Two electrons in a box with a barrier, in one dimension

Two electrons (ħ = m = 1) move in the continuum between hard walls at x = ±4, in the potential v(x) = 4χ[−0.25, 0.25], where χ is 1 on its interval and 0 elsewhere. They have the softened Coulomb repulsion w(r) = 0.5/√(r² + 1). E is the lowest singlet, and E′ the lowest triplet.

Bounds, including those on w, one-electron levels and Onsager's cost, are rounded outwards (lower ones down, upper ones up). Tabulated gaps come from the printed numbers.

The lowest one-electron levels are:
orbital | free wavenumber | energy to first order in v | certified at least
1 | (1/8)π | 0.077 + 0.498 | 0.263
2 | (1/4)π | 0.308 + 0.006 | 0.313
3 | (3/8)π | 0.694 + 0.486 | 1.055
Dropping w gives E ≥ 2 × 0.263 = 0.526, and w ≥ w(8) ≥ 0.062 raises that to 0.588.

Onsager: w is positive definite, so the two electrons with countercharges 0.9 and 0.9 at −2 and 2 have energy ≥ 0, self-terms included. In place of their repulsion, v gains 0.9w(|x + 2|) + 0.9w(|x − 2|), at a cost of ½(2 + 0.9² + 0.9²)w(0) + 0.81w(4) ≤ 1.004. The new levels give E ≥ 2 × 0.752 − 1.004 = 0.500, worse than dropping w.

A preliminary trial state gives E ≤ 0.71. Bazley's inequality w ≥ P[P(w + c)⁻¹P]⁻¹P − c holds for any projection P and shift c > 0. If P keeps the orbital products with energy under the cutoff 0.71 + c, all others stay at or above 0.71, and a finite matrix gives the bound. For the orbitals (1,1) alone, ⟨w⟩ ≈ 0.262 would become 1/1.0612 − 0.7 ≈ 0.242 at c = 0.7. The cutoff 1.41 keeps five singlets and gives 0.702. The best trial state's main configurations in the first eight orbitals have these uncertified weights.
orbitals | energy | in that matrix's lowest state | in the best trial state
(1,1) | 2 × 0.263 = 0.526 | 0.6835 | 0.6813
(2,2) | 2 × 0.313 = 0.626 | 0.3142 | 0.3162
(1,3) | 0.263 + 1.055 = 1.318 | 0.0022 | 0.0022
all others | – | 0.0001 | 0.0003

Rayleigh–Ritz gives upper bounds, and gaps are relative to w's effect, 0.176.
c | cutoff | states | lower | upper | gap | time
0.7 | 1.41 | 5 | 0.70223 | 0.70284 | 0.35% | 20 ms
3 | 3.71 | 16 | 0.702424 | 0.702486 | 0.035% | 20 ms
10 | 10.71 | 50 | 0.702427 | 0.702478 | 0.029% | 20 ms
30 | 30.71 | 151 | 0.702427 | 0.702478 | 0.029% | 40 ms
So 0.702427 ≤ E ≤ 0.702478. Even without w, the enclosures of the orbital energies would leave a gap of 7.7×10⁻⁵. The trial state has ⟨w⟩ ≈ 0.142 and largest natural occupations 1.367, 0.633, under 0.001, under 0.001.

The same method encloses the other state.
state | bound without w | main orbitals and weight | lower | upper | minus E
lowest triplet | 0.576 | (1,2), over 99% | 0.711022 | 0.711062 | [0.008544, 0.008635]

Other repulsions give:
w | E | E′ − E
0.05/√(r² + 1) | [0.55117, 0.55126] | [0.03937, 0.03952]
0.125/√(r² + 1) | [0.58310, 0.58318] | [0.02774, 0.02787]
0.25/√(r² + 1) | [0.62739, 0.62747] | [0.01705, 0.01719]
0.75/√(r² + 1) | [0.77141, 0.77146] | [0.00516, 0.00525]